Proving the ground-state spin of a seven-site cluster with 10 bonds as the repulsion varies

The seven sites have one orbital each, and the 10 bonds are 1–2–3–4–5–6, 1–6, 1–7, 2–5, 3–6 and 4–7. The Hamiltonian is H = −t Σ hᵢⱼ + U Σ nᵢ↑nᵢ↓, where hᵢⱼ = Σσ (c†ᵢσ cⱼσ + h.c.) hops along a bond. Here t = 1, so energies are in units of t.

E(S) is the finite model's lowest energy with five electrons and total spin S. Which spin is lowest at each point of 3 ≤ U ≤ 8?

Lower bounds are rounded down, intervals where the spin is proved are rounded inwards, and those that contain a crossing outwards. Percentages come from the printed intervals.

The one-electron levels are −2.903, −0.806, −0.732, 0 (twice), 1.709 and 2.732, so five free electrons leave an open shell, with one in the orbital at −0.732. Values on a grid prove nothing in between, but each E is a minimum of functions linear in U, and so is concave. It therefore lies above the chord through any two lower bounds, between their points, and below the straight line ⟨H(U)⟩ of any one trial state, whose slope is that state's number of doubly occupied sites. The lower bounds below come from verified Cholesky factorizations (the numbers of multiplets are 490 for S = 1/2 and 224 for S = 3/2; 0.3 s in all), and the lines from the lowest state at each point, rounded upwards.

U | E(1/2) ≥ | line above E(1/2) | E(3/2) ≥ | line above E(3/2) | other spins ≥
3 | −6.1391 | −7.3191 + 0.3934U | −6.0580 | −6.9692 + 0.3038U | −4.4414
4 | −5.8010 | −6.9581 + 0.2894U | −5.7881 | −6.7418 + 0.2385U | −4.4414
4.4 | −5.6918 | −6.8246 + 0.2575U | −5.6973 | −6.6491 + 0.2164U | −4.4414
5 | −5.5496 | −6.6387 + 0.2179U | −5.5764 | −6.5124 + 0.1873U | −4.4414
6 | −5.3581 | −6.3675 + 0.1683U | −5.4097 | −6.2984 + 0.1482U | −4.4414
8 | −5.0887 | −5.9487 + 0.1076U | −5.1701 | −5.9401 + 0.0963U | −4.4414

The lines above E(3/2) from U = 6 and 8 meet at U ≈ 6.9037, at a height of −5.2753. The nearest rival chord, under E(1/2), is at −5.2364 there and clears both ends too, so S = 3/2 on that whole interval. Between U = 4 and 4.4, the chord under E(3/2) minus the line −6.9581 + 0.2894U above E(1/2) goes from 0.0124 to −0.01256, which gives S = 1/2 from 4 up to 4.198. Between U = 4.4 and 4, the chord under E(1/2) minus the line −6.6491 + 0.2164U above E(3/2) goes from 0.00514 to −0.0175, which gives S = 3/2 from 4.4 down to 4.31. The points were chosen one at a time, each near the middle of a long stretch that was still open. Using every interval's chords and the lines from its two ends, they decide this much:

point added | proved | share of the range left open
3 and 8 | S = 1/2 on (3, 3.37); S = 3/2 on (7.29, 8) | 78%
6 | S = 1/2 on (3, 3.45); S = 3/2 on (5.55, 8) | 42%
4 | S = 1/2 on (3, 4.12); S = 3/2 on (5.31, 8) | 24%
5 | S = 1/2 on (3, 4.15); S = 3/2 on (4.59, 8) | 8.8%
4.4 | S = 1/2 on (3, 4.21); S = 3/2 on (4.31, 8) | 2.0%

The doublet and the quartet cross somewhere in 4.21 ≤ U ≤ 4.31. At U = 4.4 their lines' slopes are 0.2575 and 0.2164, so raising U favours the quartet.